The transverse-field Ising model on a Möbius ladder with 6 rungs, at Γ = 2

With Pauli matrices on 12 sites, H = C − Γ Σ Xᵢ and C = Σ J ZᵢZⱼ over 18 bonds:
J = 2 on 1–2, 1–12, 2–3, 3–4, 4–5, 5–6, 6–7, 7–8, 8–9, 9–10, 10–11, 11–12
J = 1 on 1–7, 2–8, 3–9, 4–10, 5–11, 6–12
Bound the lowest energy E₀.

Bounds are rounded outwards (lower ones down, upper ones up), and the values g(b) are rounded down before they are summed. Errors come from the printed bounds.

C is least, −22, in 12 configurations, such as {1,3,5,6,8,10} down, which frustrates 5–6, 11–12. So −22 − 12×2 = −46 ≤ E₀ ≤ −24, the energy with every X = 1. Give each site half of its bonds' energy, of size at most ½Σ|J|. Xᵢ anticommutes with that, so E₀ ≥ −12×√(2² + 2.5²) ≥ −38.419. That ignores frustration. Sharing out only 0.85C, and bounding the rest by C's minimum, E₀ ≥ −0.15×22 − 12×√(2² + 2.125²) ≥ −38.318.

No off-diagonal element is positive, so E₀ ≥ min Hψ/ψ over configurations, for any ψ > 0 (Barta). Take ψ = r^(C/2) with r = 0.821. If flipping site i raises C by 2bᵢ, then Hψ/ψ = Σ g(bᵢ) with g(b) = −b/2 − 2×0.821ᵇ, which is at least −3.247 at b = 5, −2.607 at 3, −2.142 at 1, −1.937 at −1, −2.115 at −3, −2.862 at −5. The worst configuration at 7 of the 23 values of C:
C | configurations | down spins of the worst | Hψ/ψ
−22 | 12 | {1,3,5,6,8,10} | 8g(5) + 4g(1) ≥ −34.544
−20 | 24 | {1,3,5,8,10} | 8g(5) + 2g(1) + 2g(−1) ≥ −34.134
−18 | 26 | {1,3,4,6,8,10} | 6g(5) + 2g(3) + 2g(1) + 2g(−1) ≥ −32.854
−8 | 288 | {1,2,4,6,8} | 3g(5) + 3g(3) + 2g(1) + 2g(−1) + g(−3) + g(−5) ≥ −30.697
0 | 656 | {1,3,8} | 4g(5) + 2g(1) + 2g(−1) + 4g(−5) ≥ −32.594
8 | 288 | {1,2,6} | g(5) + 4g(1) + 2g(−1) + g(−3) + 4g(−5) ≥ −29.252
30 | 2 | {} | 12g(−5) ≥ −34.344
The other 16 values of C give at least −33.364, so Barta's bound is E₀ ≥ −34.544.

The eigenvector certifies −31.88027 ≤ E₀ ≤ −31.88026. It has mean X ≈ 0.67, and weight ≈ 0.23 on the 12 minima of C. Optimized Barta and Rayleigh bounds, with sizes counted after symmetry, and errors from that upper end relative to the 7.88026 that it gains below −24:
  log ψ ∝ C (1 parameter): −34.517 (33%) and −31.406 (6.0%)
  a weight per bond (2 parameters): −34.226 (30%) and −31.539 (4.3%)
  + ZᵢZⱼ at distance 2 (4 parameters): −32.376 (6.3%) and −31.834 (0.59%)
  + all ZᵢZⱼ (6 parameters): −32.282 (5.1%) and −31.850 (0.38%)
  + any function of each bᵢ (7 parameters): −32.169 (3.7%) and −31.864 (0.21%)
Minimizing ⟨H⟩ subject only to ⟨O†O⟩ ≥ 0 needs no enumeration. It gives −33.558 (21%; 19 moments) with O spanned by 1 and single Paulis, −33.558 (21%; 36 moments) with bond ZZ too and −32.760 (11%; 199 moments, 0.6 s) with all bond strings.

The two simple lower bounds at other fields, each retuned, with wC shared out among the sites and the rest bounded by C's minimum:
Γ | w | anticommutation ≥ | r | Barta ≥ | E₀ ≤
0.25 | 0.1 | −24.05 | 0.564 | −22.68 | −22.28
1 | 0.45 | −30.17 | 0.7333 | −26.63 | −25.22
3 | 1 | −46.87 | 0.8657 | −44.06 | −41.01
10 | 1 | −123.70 | 0.9527 | −122.90 | −121.36